Four bosons in a tilted lattice of five wells, in one dimension

Four bosons (ħ = m = 1) move in the continuum between hard walls at x = ±5, in the potential v(x) = −2 cos(πx) + 0.1x. They have the Gaussian repulsion w(r) = exp(−r²). E is the lowest level, and E′ the second level.

Bounds, including those on one-particle levels and Onsager's cost, are rounded outwards (lower ones down, upper ones up). Gaps come from the printed numbers.

The lowest one-particle levels are:
orbital | free wavenumber | energy to first order in v | certified at least
1 | (1/10)π | 0.049 + 0 | −0.535
2 | (1/5)π | 0.197 + 0 | −0.309
3 | (3/10)π | 0.444 + 0 | −0.133
4 | (2/5)π | 0.790 + 0 | 0.081
Dropping w gives E ≥ −4 × 0.535 = −2.140.

Onsager: w is positive definite, so the four particles with countercharges 0.9, 0.9, 0.7 and 0.6 at −4, −2, 0 and 2 have energy ≥ 0, self-terms included. In place of their repulsion, v gains 0.9w(|x + 4|) + 0.9w(|x + 2|) + 0.7w(|x|) + 0.6w(|x − 2|), at a cost of ½(4 + 0.9² + 0.9² + 0.7² + 0.6²)w(0) + 1.86w(2) + 1.17w(4) + 0.54w(6) ≤ 3.270. The new levels give E ≥ 4 × 0.279 − 3.270 = −2.154, worse than dropping w.

A preliminary trial state gives E ≤ −0.94. Bazley's inequality w ≥ P[P(w + c)⁻¹P]⁻¹P − c holds for any projection P and shift c > 0. If P keeps the orbital products with energy under the cutoff −0.94 + 6c, all others stay at or above −0.94, and a finite matrix gives the bound. Projected singly, the pairs in the orbitals (1,1,1,1), even or odd under exchange, would trade means for harmonic means:
pair | number | ⟨w⟩ | 1/⟨1/(w + 0.1)⟩ − 0.1
(1,1) even | 6 | 0.410 | 0.129
First order is about −2.140 + 6 × 0.410 ≈ 0.320. The cutoff −0.34 keeps 36 states and gives −1.047. The best trial state's main configurations in the first eight orbitals have these uncertified weights.
orbitals | energy | in that matrix's lowest state | in the best trial state
(1,1,1,3) | −3 × 0.535 − 0.133 = −1.738 | 0.1910 | 0.1910
(1,1,2,3) | −2 × 0.535 − 0.309 − 0.133 = −1.512 | 0.1512 | 0.1461
(1,1,1,4) | −3 × 0.535 + 0.081 = −1.524 | 0.0817 | 0.0935
(1,1,1,2) | −3 × 0.535 − 0.309 = −1.914 | 0.0935 | 0.0854
(1,1,2,4) | −2 × 0.535 − 0.309 + 0.081 = −1.298 | 0.0722 | 0.0728
(1,1,3,3) | −2 × 0.535 − 2 × 0.133 = −1.336 | 0.0636 | 0.0713
(1,1,4,4) | −2 × 0.535 + 2 × 0.081 = −0.908 | 0.0618 | 0.0582
all others | – | 0.2850 | 0.2817

Rayleigh–Ritz gives upper bounds, and gaps are relative to w's effect, 1.19.
c | cutoff | states | lower | upper | gap | time
0.1 | −0.34 | 36 | −1.05 | −0.91 | 12% | 50 ms
0.5 | 2.06 | 103 | −0.971 | −0.942 | 2.4% | 60 ms
1 | 5.06 | 272 | −0.9517 | −0.9473 | 0.37% | 0.099 s
2 | 11.06 | 905 | −0.94840 | −0.94808 | 0.027% | 0.58 s
So −0.94840 ≤ E ≤ −0.94808. The trial state has ⟨Σw⟩ ≈ 0.458 and largest natural occupations 2.605, 0.772, 0.390, 0.230.

The same method encloses the other states.
state | bound without w | main orbitals and weight | lower | upper | minus E
second level | −1.914 | (1,1,1,2), 19% | −0.69314 | −0.69240 | [0.25494, 0.25600]
third level | −1.738 | (1,1,2,5), 20% | −0.55649 | −0.55616 | [0.39159, 0.39224]

Other repulsions give:
w | E | E′ − E
0.1 exp(−r²) | [−1.91119, −1.91107] | [0.22375, 0.22397]
0.25 exp(−r²) | [−1.63852, −1.63814] | [0.20486, 0.20567]
0.5 exp(−r²) | [−1.31456, −1.31372] | [0.17965, 0.18120]
1.5 exp(−r²) | [−0.7673, −0.7659] | [0.3248, 0.3274]